Bazley's projection for a perturbed oscillator in five dimensions

(a) A particle in five dimensions has H = −∇² + V with V = V₀ + P, V₀ = r²/4 and P = 6/(r² + 1) (ħ²/2m = 1). E₀ is its lowest energy with angular momentum ℓ = 2. Bound E₀ from below using only matrix elements of 1/P.
(b) As in (a), with P = 6/(r² + 4).

Bounds are rounded outwards (lower ones down, upper ones up). Gaps and percentages come from the rounded numbers as printed.

(a) Writing ψ = r²Yf(r), with Y a spherical harmonic, makes f a radial function in 9 dimensions, with ∇²f = f″ + 8f′/r and weight r⁸.

With V₀ alone the levels are eₙ = (1/2)(4n + 9), so E₀ ≥ 9/2. As P > 0, Cauchy–Schwarz gives P ≥ Σ|φᵢ⟩(M⁻¹)ᵢⱼ⟨φⱼ| over the first few eigenfunctions, with Mᵢⱼ = (φᵢ, φⱼ/P). This leaves all other levels unmoved. Here 1/P = r²/6 + 1/6. In units of ‖φ₀‖², integrals are averages over e^(−r²/2), with ⟨rⁿ⁺²⟩/⟨rⁿ⟩ = n + 9.

Start with φ₀ = e^(−r²/4):
  M₀₀ = ⟨1/6 + r²/6⟩ = 1/6 + 3/2 = 5/3
The lowest level moves to 9/2 + 3/5 = 51/10, which is under e₁ = 13/2 and so bounds E₀.

Add φ₁ = (1 − r²/9)e^(−r²/4), of energy 13/2 and squared norm 2/9:
  M₀₁ = ⟨1/6 + 4r²/27 − r⁴/54⟩ = 1/6 + 4/3 − 11/6 = −1/3
  M₁₁ = ⟨1/6 + 7r²/54 − 17r⁴/486 + r⁶/486⟩ = 1/6 + 7/6 − 187/54 + 143/54 = 14/27
On this span the operator is diag(e) + M⁻¹diag(‖φ‖²) = [[633/122, 6/61], [27/61, 853/122]]. Its characteristic equation 244E² − 2972E + 8841 = 0 has no root below 5.164, which is under e₂ = 17/2 and so bounds E₀.

Add φ₂ = (1 − 2r²/9 + r⁴/99)e^(−r²/4), of energy 17/2 and squared norm 8/99:
  M₀₂ = ⟨1/6 + 7r²/54 − 7r⁴/198 + r⁶/594⟩ = 1/6 + 7/6 − 7/2 + 13/6 = 0
  M₁₂ = ⟨1/6 + r²/9 − 133r⁴/2673 + 5r⁶/891 − r⁸/5346⟩ = 1/6 + 1 − 133/27 + 65/9 − 65/18 = −4/27
  M₂₂ = ⟨1/6 + 5r²/54 − 167r⁴/2673 + 29r⁶/2673 − 43r⁸/58806 + r¹⁰/58806⟩ = 1/6 + 5/6 − 167/27 + 377/27 − 2795/198 + 1105/198 = 8/33
On this span the operator is diag(e) + M⁻¹diag(‖φ‖²) = [[4575/878, 54/439, 12/439], [243/439, 6247/878, 60/439], [297/878, 165/439, 7829/878]]. Its characteristic equation 3512E³ − 74604E² + 515746E − 1157757 = 0 has no root below 5.1744, which is under e₃ = 21/2 and so bounds E₀.

Upper bound. Take f = (1 + r²)φ with φ = e^(−3r²/10), where the prefactor cancels the denominator of P. Averaging over the normalized φ², ⟨rⁿ⁺²⟩/⟨rⁿ⟩ = 5(n + 9)/6, so ⟨r²⟩ = 15/2, ⟨r⁴⟩ = 275/4 and ⟨r⁶⟩ = 17875/24. Then
  norm = ⟨r⁴ + 2r² + 1⟩ = 275/4 + 15 + 1 = 339/4
  kinetic = ⟨9r⁶/25 − 42r⁴/25 + 49r²/25⟩ = 2145/8 − 231/2 + 147/10 = 6693/40
  potential = ⟨r⁶/4 + r⁴/2 + 25r²/4 + 6⟩ = 17875/96 + 275/8 + 375/8 + 6 = 26251/96
and E₀ ≤ (6693/40 + 26251/96)/(339/4) < 5.2009.

So 5.1744 ≤ E₀ ≤ 5.2009, a gap of 3.9% of the shift that P causes (0.678). Numerically (uncertified) E₀ ≈ 5.17809. On the same scale the lower bounds 4.5000, 5.1000, 5.1640 and 5.1744 miss it by 100%, 12%, 2.1% and 0.54%, and the upper by 3.4%.

(b) With V₀ alone the levels are eₙ = (1/2)(4n + 9), so E₀ ≥ 9/2. Here 1/P = r²/6 + 2/3.

Start with φ₀ = e^(−r²/4):
  M₀₀ = ⟨2/3 + r²/6⟩ = 2/3 + 3/2 = 13/6
The lowest level moves to 9/2 + 6/13 = 129/26, which is under e₁ = 13/2 and so bounds E₀.

Add φ₁ = (1 − r²/9)e^(−r²/4), of energy 13/2 and squared norm 2/9:
  M₀₁ = ⟨2/3 + 5r²/54 − r⁴/54⟩ = 2/3 + 5/6 − 11/6 = −1/3
  M₁₁ = ⟨2/3 + r²/54 − 7r⁴/243 + r⁶/486⟩ = 2/3 + 1/6 − 77/27 + 143/54 = 17/27
On this span the operator is diag(e) + M⁻¹diag(‖φ‖²) = [[2031/406, 12/203], [54/203, 2795/406]]. Its characteristic equation 812E² − 9652E + 27951 = 0 has no root below 4.9941, which is under e₂ = 17/2 and so bounds E₀.

Add φ₂ = (1 − 2r²/9 + r⁴/99)e^(−r²/4), of energy 17/2 and squared norm 8/99:
  M₀₂ = ⟨2/3 + r²/54 − r⁴/33 + r⁶/594⟩ = 2/3 + 1/6 − 3 + 13/6 = 0
  M₁₂ = ⟨2/3 − r²/18 − 173r⁴/5346 + r⁶/198 − r⁸/5346⟩ = 2/3 − 1/2 − 173/54 + 13/2 − 65/18 = −4/27
  M₂₂ = ⟨2/3 − 7r²/54 − 74r⁴/2673 + 23r⁶/2673 − 20r⁸/29403 + r¹⁰/58806⟩ = 2/3 − 7/6 − 74/27 + 299/27 − 1300/99 + 1105/198 = 28/99
On this span the operator is diag(e) + M⁻¹diag(‖φ‖²) = [[36975/7382, 252/3691, 48/3691], [1134/3691, 51259/7382, 312/3691], [594/3691, 858/3691, 65183/7382]]. Its characteristic equation 29528E³ − 613668E² + 4142146E − 9059523 = 0 has no root below 4.9977, which is under e₃ = 21/2 and so bounds E₀.

Upper bound. Take f = (4 + r²)φ with φ = e^(−3r²/10), where the prefactor cancels the denominator of P. Averaging over the normalized φ², ⟨rⁿ⁺²⟩/⟨rⁿ⟩ = 5(n + 9)/6, so ⟨r²⟩ = 15/2, ⟨r⁴⟩ = 275/4 and ⟨r⁶⟩ = 17875/24. Then
  norm = ⟨r⁴ + 8r² + 16⟩ = 275/4 + 60 + 16 = 579/4
  kinetic = ⟨9r⁶/25 + 12r⁴/25 + 4r²/25⟩ = 2145/8 + 33 + 6/5 = 12093/40
  potential = ⟨r⁶/4 + 2r⁴ + 10r² + 24⟩ = 17875/96 + 275/2 + 75 + 24 = 40579/96
and E₀ ≤ (12093/40 + 40579/96)/(579/4) < 5.0088.

So 4.9977 ≤ E₀ ≤ 5.0088, a gap of 2.2% of the shift that P causes (0.498). Numerically (uncertified) E₀ ≈ 4.99849. On the same scale the lower bounds 4.5000, 4.9615, 4.9941 and 4.9977 miss it by 100%, 7.4%, 0.88% and 0.16%, and the upper by 2.1%.